Smearing bounds for a quantum plasma of three species

Point charges Z fill space on a rigid background of charge density −3/(4πr_s³), with Coulomb forces, in Hartree units. We bound the ground-state energy per particle, ε, at r_s = 0.05, 0.4, 0.8 and 5.

Species | Fixed share | Z | Mass | Statistics
A | 0.7 | 2 | 1 | Fermi, one flavour
B | 0.1 | 3 | 2 | Fermi, two flavours
C | 0.2 | 4 | 8 | Bose

Bounds are rounded outwards (lower ones down, upper ones up) unless marked ≈ or "about", and each species' trial energy is rounded up. Gaps come from the printed numbers.

Following Lieb and Narnhofer, smear each charge over a radius R, with a share Q(y) of it within yR. By Newton's theorem that lowers the repulsion, and with the self-energies Z²α/R added the electrostatic energy is positive. Here α = (1 + ∫₀¹Q²/y² dy)/2. The background costs ZβR²/(2r_s³) more, with β = ∫₀¹y² dQ. The best R = r_s∛(Zα/β) bounds the potential energy by −cZ^(5/3)/r_s, where c = (3/2)∛(α²β).

(a) The density ∝ (1 + 3y³)(1 − y)/y has Q = (15/8)y² − (5/4)y³ + (9/4)y⁵ − (15/8)y⁶, so Q²/y² = (225/64)y² − (75/16)y³ + (25/16)y⁴ + (135/16)y⁵ − (405/32)y⁶ + (75/16)y⁷ + (81/16)y⁸ − (135/16)y⁹ + (225/64)y¹⁰. Then 2α = 1 + 75/64 − 75/64 + 5/16 + 45/32 − 405/224 + 75/128 + 9/16 − 27/32 + 225/704 = 15129/9856, and β = 15/16 − 3/4 + 45/28 − 45/32 = 87/224. So ∛(α/β) = 1.255 and c ≤ 0.9175.

(b) The density ∝ (1 + 3y³)(1 − y⁴)/y² has Q = (40/47)y + (30/47)y⁴ − (8/47)y⁵ − (15/47)y⁸, so Q²/y² = 1600/2209 + (2400/2209)y³ − (640/2209)y⁴ + (900/2209)y⁶ − (1680/2209)y⁷ + (64/2209)y⁸ − (900/2209)y¹⁰ + (240/2209)y¹¹ + (225/2209)y¹⁴. Then 2α = 1 + 1600/2209 + 600/2209 − 128/2209 + 900/15463 − 210/2209 + 64/19881 − 900/24299 + 20/2209 + 15/2209 = 2882786/1530837, and β = 40/141 + 20/47 − 40/329 − 12/47 = 328/987. So ∛(α/β) = 1.415 and c ≤ 0.9982.

(c) The density ∝ y³(1 − y²) has Q = 4y⁶ − 3y⁸, so Q²/y² = 16y¹⁰ − 24y¹² + 9y¹⁴. Then 2α = 1 + 16/11 − 24/13 + 3/5 = 864/715, and β = 3 − 12/5 = 3/5. So ∛(α/β) = 1.002 and c ≤ 0.9042.

The uniform ball has α = β = 3/5 and c = 9/10, the best of these. Here ⟨Z^(5/3)⟩ = 0.7 × 3.17480 + 0.1 × 6.24025 + 0.2 × 10.0794 = 4.86227, which one radius for all would raise to ∛(⟨Z²⟩²⟨Z⟩) = ∛(6.9² × 2.5) = 4.91903. Ideal Fermi seas bound the kinetic energy by (0.7 × 0.750703 + 0.1 × 0.0646179)/r_s² ≈ 0.531954/r_s². From above, fermions take the best of a Fermi sea, a polarized one and a polarized determinant of Gaussians on a bcc lattice while bosons take a Bogoliubov state or a bcc crystal of Gaussians. The species are either mixed but independent, or apart in neutral domains, and the table has each one's energy per particle.

r_s | 0.05 | 0.4 | 0.8 | 5
ε ≥, uniform balls of one radius | 124.23 | −7.75 | −4.703 | −0.8642
ε ≥, (a) | 123.55 | −7.83 | −4.746 | −0.8710
ε ≥, (b) | 115.71 | −8.81 | −5.236 | −0.9495
ε ≥, (c) | 124.85 | −7.67 | −4.665 | −0.8581
ε ≥, uniform balls with R ∝ ∛Z | 125.26 | −7.62 | −4.639 | −0.8540
A mixed | 270.07 (sea) | 0.92 (sea) | −0.715 (sea) | −0.3270 (crystal)
B mixed | −2.35 (sea) | −4.38 (crystal) | −2.557 (crystal) | −0.4945 (crystal)
C mixed | −70.01 (crystal) | −13.06 (crystal) | −6.882 (crystal) | −1.1816 (crystal)
ε ≤, mixed | 174.82 | −2.40 | −2.132 | −0.5146
A apart | 405.33 (sea) | 2.33 (sea) | −0.564 (sea) | −0.3792 (crystal)
B apart | 49.06 (sea) | −6.77 (crystal) | −4.427 (crystal) | −0.9538 (crystal)
C apart | −86.72 (crystal) | −18.37 (crystal) | −9.801 (crystal) | −1.7112 (crystal)
ε ≤, apart | 271.30 | −2.72 | −2.797 | −0.7030
best gap/(0.9⟨Z^(5/3)⟩/r_s) | 57% | 45% | 34% | 17%

With each species in its own neutral domain, the kinetic bound becomes about 0.800026/r_s², so ε ≥ 232.48 at r_s = 0.05. That exceeds the upper bound, so there they don't separate in that way.